A strict-correlation bound on the ground state of four electrons hopping on 12 sites of a body-centred cubic lattice

A finite lattice model has four spin-polarized electrons, at most one per site. With coordinates in units of 1/√3, the sites are A (0,1,0), B (1,0,1), C (3,2,1), D (2,1,2), E (2,3,2), F (3,0,3), G (1,2,3), H (3,2,3), J (0,1,4), K (2,1,4), L (4,3,4), M (1,2,5). The softened Coulomb pair energy 120/√(r² + 2) is rounded to w = 69, 66, 56, 50, 49, 44, 42, 41, 36, 32 at squared distances r² = 1, 4/3, 8/3, 11/3, 4, 16/3, 19/3, 20/3, 9, 12. A trap 21r² around D gives the rounded site energies v = A 56, B 21, C 21, D 0, E 28, F 21, G 21, H 21, J 56, K 28, L 84, M 77. With n_i counting the particles on site i, the Hamiltonian is Ĥ = T + Σ v_i n_i + W, where W is the total repulsion and T hops with amplitude −t = −30 along the bonds AB, BD, CD, CE, DF, DG, DH, EG, EH, FK, GJ, GK, HK, HL, JM, KM. E₀ is its lowest eigenvalue.

Bounds are rounded outwards (lower ones down, upper ones up). Gaps come from the printed numbers.

The pair energies are
   B  C  D  E  F  G  H  J  K  L  M
A 69 50 56 49 42 50 42 44 41 32 36
B    56 69 50 56 56 49 50 50 36 41
C       69 69 56 56 66 42 50 50 41
D          66 69 69 69 56 66 49 50
E             50 69 69 49 56 56 50
F                56 66 50 69 50 49
G                   66 69 69 50 66
H                      50 69 69 56
J                         66 41 69
K                            56 69
L                               50

Upper bounds. Without hopping, the best configuration (list of occupied sites) is BCFG, with repulsion 56 + 56 + 56 + 56 + 56 + 56 = 336 and site energy 84, so E₀ ≤ 420. A trial vector from diagonalizing 495 states gives E₀ ≤ 244.24, with ⟨n⟩ = A 0.31, B 0.58, C 0.39, D 0.33, E 0.39, F 0.48, G 0.34, H 0.23, J 0.37, K 0.35, L 0.03, M 0.19 (rounding makes them total 3.99). Gaps are relative to the 175.76 that hopping gains.

Lower bounds. For any potential u, Ĥ = (T + Σ (v_i + u_i) n_i) + (W − Σ u_i n_i). The first part describes free fermions, and is at least the sum of its lowest filled levels, which are rounded down here. The second is classical, and is at least its minimum over the 495 configurations.
1. Take u = 0. The filled levels sum to −77.98 − 17.37 − 7.87 + 4.64 = −98.58. The classical minimum is 259, at ACJL (tied with ACLM, AFJL and AFLM). So E₀ ≥ 160.42 (gap 48%).
2. Take u = −v, which leaves bare hopping. The filled levels sum to −97.14 − 48.25 − 36.52 − 30.00 = −211.91. The classical minimum is 336 + 84 = 420, at BCFG. So E₀ ≥ 208.09 (gap 21%).
3. Take the mean field of the trial occupations, Σ_{j≠i} w_ij ⟨n_j⟩, rounded and shifted: u = (0, 6, 19, 55, 23, 15, 43, 44, 11, 34, 7, 15). The filled levels sum to −41.38 + 1.91 + 13.14 + 27.44 = 1.11. The classical minimum is 309 − 114 = 195, at ADHM. So E₀ ≥ 196.11 (gap 27%).
4. Maximize over u, which is Kohn–Sham theory with the strictly correlated functional, and round: u = (0, 23, 31, 58, 33, 34, 43, 44, 14, 39, 2, 5). The filled levels sum to −35.57 + 11.26 + 22.73 + 34.40 = 32.82. The classical minimum is 317 − 116 = 201, at ADHJ (tied with 9 others). So E₀ ≥ 233.82 (gap 5.9%).

Before u is rounded, mixtures of the free ground states and of the classical minima share one density, A 0.30, B 0.57, C 0.36, D 0.35, E 0.39, F 0.42, G 0.36, H 0.25, J 0.38, K 0.37, L 0.04, M 0.21 (uncertified). The determinant of the filled levels is itself a trial state, with energy at most 245.3. The gap of 10.42 has two sources: the trial vector lies 0.90 above step 4's sum of levels and 9.52 above its classical minimum. Eight of the vector's likeliest configurations are
configuration | repulsion W | Σu | W − Σu above its minimum | probability
BCFG | 56 + 56 + 56 + 56 + 56 + 56 = 336 | 131 | 4 | 0.033
BEFJ | 50 + 56 + 50 + 50 + 49 + 50 = 305 | 104 | 0 | 0.032
BCFJ | 56 + 56 + 50 + 56 + 42 + 50 = 310 | 102 | 7 | 0.028
BCJK | 56 + 50 + 50 + 42 + 50 + 66 = 314 | 107 | 6 | 0.023
BEFG | 50 + 56 + 56 + 50 + 69 + 56 = 337 | 133 | 3 | 0.023
BEJK | 50 + 50 + 50 + 49 + 56 + 66 = 321 | 109 | 11 | 0.021
BEFM | 50 + 56 + 41 + 50 + 50 + 49 = 296 | 95 | 0 | 0.020
ACFG | 50 + 42 + 50 + 56 + 56 + 56 = 310 | 108 | 1 | 0.018

Changing the hopping, with u optimized anew and each gap relative to that hopping's gain:
t | E₀ ≥, with u = 0 | E₀ ≥, best u | E₀ ≤ | gap
1 | 321.0 | 418.33 | 419.08 | 82%
5 | 307.3 | 398.74 | 403.53 | 29%
15 | 254.3 | 335.86 | 343.84 | 10%
30 | 160.4 | 233.82 | 244.24 | 5.9%
50 | 26.2 | 95.71 | 106.67 | 3.5%
100 | −320.6 | −253.91 | −243.15 | 1.6%